Temple and Schur bounds for Fe₃Gd as a butterfly

Sites 1, 3, 4 are Fe³⁺ (s = 5/2); site 2 is Gd³⁺ (s = 7/2). H = Σ J Sᵢ·Sⱼ over 5 bonds (model values, cm⁻¹):
J = 12 on 1–4
J = 10 on 1–3
J = 1 on 2–3, 2–4
J = −1 on 1–2
Bound E(S), the lowest energy of total spin S, and find the ground state's spin.

Bounds are rounded outwards (lower ones down, upper ones up), and the squared elements w and the terms of Schur's sum are rounded up. Errors and differences come from the printed numbers.

With S(…) summing spins, H is H₀ = 10 S₁·S(3,4) + S(1,3,4)·S₂ plus V = −2 S₁·S₂ + 2 S₁·S₄. If S(3,4) and S(1,3,4) have spins a and b, H₀ has Kambe's levels ε = −5 a(a+1) + 4.5 b(b+1) + 0.5 S(S+1) − 51.625. Piece by piece,
  −2 S₁·S₂ ≥ −2×(5/2)×(7/2) = −17.5
  2 S₁·S₄ ≥ −2×(5/2)×(5/2 + 1) = −17.5
So V ≥ −17.5 − 17.5 = −35.

By Weyl, a sector's nth level is at least its nth ε − 35; ρ is this bound for n = 2. Its first Kambe state has ⟨H⟩ = η ≥ E, where each bond of V adds J × projection factors × the dot product of the groups it joins. V's squared elements w to other states follow from 6j symbols, and only nonzero ones are listed. Temple gives E ≥ η − Σw/(ρ − η) if η < ρ. The Schur complement gives E ≥ L if L < ρ and Σ w/(ε − 35 − L) ≤ η − L.

S = 1, 15 multiplets: (a, b) = (5, 5/2) at ε = −161.25, (5, 7/2) at −129.75, (4, 5/2) at −111.25, (5, 9/2) at −89.25, …
  η = −161.25 − 2×(−5/7)×(−45/4) + 2×(1/2)×(−15) = −5385/28, between −192.3215 and −192.3214, and ρ = −164.75.
  To (5, 7/2) at −129.75: w = 2²×405/98 < 16.54
  To (4, 5/2) at −111.25: w = 2²×275/144 < 7.639
  Temple: E ≥ −192.3215 − 24.179/27.5714 ≥ −193.199.
  Schur: L = −193.069 works, as 16.54/28.319 + 7.639/46.819 ≤ 0.5841 + 0.1632 = 0.7473 ≤ 0.7475.

S = 2, 22 multiplets: (a, b) = (5, 5/2) at ε = −159.25, (4, 3/2) at −131.75, (5, 7/2) at −127.75, (4, 5/2) at −109.25, …
  η = −159.25 − 2×(−5/7)×(−37/4) + 2×(1/2)×(−15) = −5249/28, between −187.4643 and −187.4642, and ρ = −166.75.
  To (5, 7/2) at −127.75: w = 2²×1125/98 < 45.92
  To (4, 5/2) at −109.25: w = 2²×275/144 < 7.639
  Temple: E ≥ −187.4643 − 53.559/20.7142 ≥ −190.050.
  Schur: L = −189.36 works, as 45.92/26.61 + 7.639/45.11 ≤ 1.7257 + 0.1694 = 1.8951 ≤ 1.8957.

S = 3, 26 multiplets: (a, b) = (5, 5/2) at ε = −156.25, (4, 3/2) at −128.75, (5, 7/2) at −124.75, (4, 5/2) at −106.25, …
  η = −156.25 − 2×(−5/7)×(−25/4) + 2×(1/2)×(−15) = −5045/28, between −180.1786 and −180.1785, and ρ = −163.75.
  To (5, 7/2) at −124.75: w = 2²×990/49 < 80.82
  To (4, 5/2) at −106.25: w = 2²×275/144 < 7.639
  Temple: E ≥ −180.1786 − 88.459/16.4285 ≥ −185.564.
  Schur: L = −183.729 works, as 80.82/23.979 + 7.639/42.479 ≤ 3.3705 + 0.1799 = 3.5504 ≤ 3.5504.

Diagonalization certifies −192.79372 ≤ E(1) ≤ −192.79371. Errors from that upper end, relative to η − E ≈ −192.3214 + 192.79371 = 0.47231, with Schur and Ritz keeping the lowest Kambe states exactly:
  Weyl: ≥ −196.25 (732%)
  Temple: ≥ −193.199 (86%)
  1 state: ≥ −193.069 (58%), ≤ −192.3214 (100%)
  2 states: ≥ −192.845 (11%), ≤ −192.678 (24%)
  3 states: ≥ −192.7955 (0.38%), ≤ −192.7895 (0.89%)
  5 states: ≥ −192.79386 (0.032%), ≤ −192.79335 (0.076%)
Second-order perturbation theory, −192.3214 − 16.54/31.5 − 7.639/50 ≈ −192.999, is too low by 43% of η − E.

For other spins Weyl gives E(4) ≥ −187.25 from (5, 5/2), E(5) ≥ −182.25 from (5, 5/2), E(6) ≥ −176.25 from (5, 5/2), and no less for the rest. So S = 1 is lowest, by between −189.36 + 192.79371 = 3.43371 and −187.4642 + 192.79372 = 5.32952 cm⁻¹.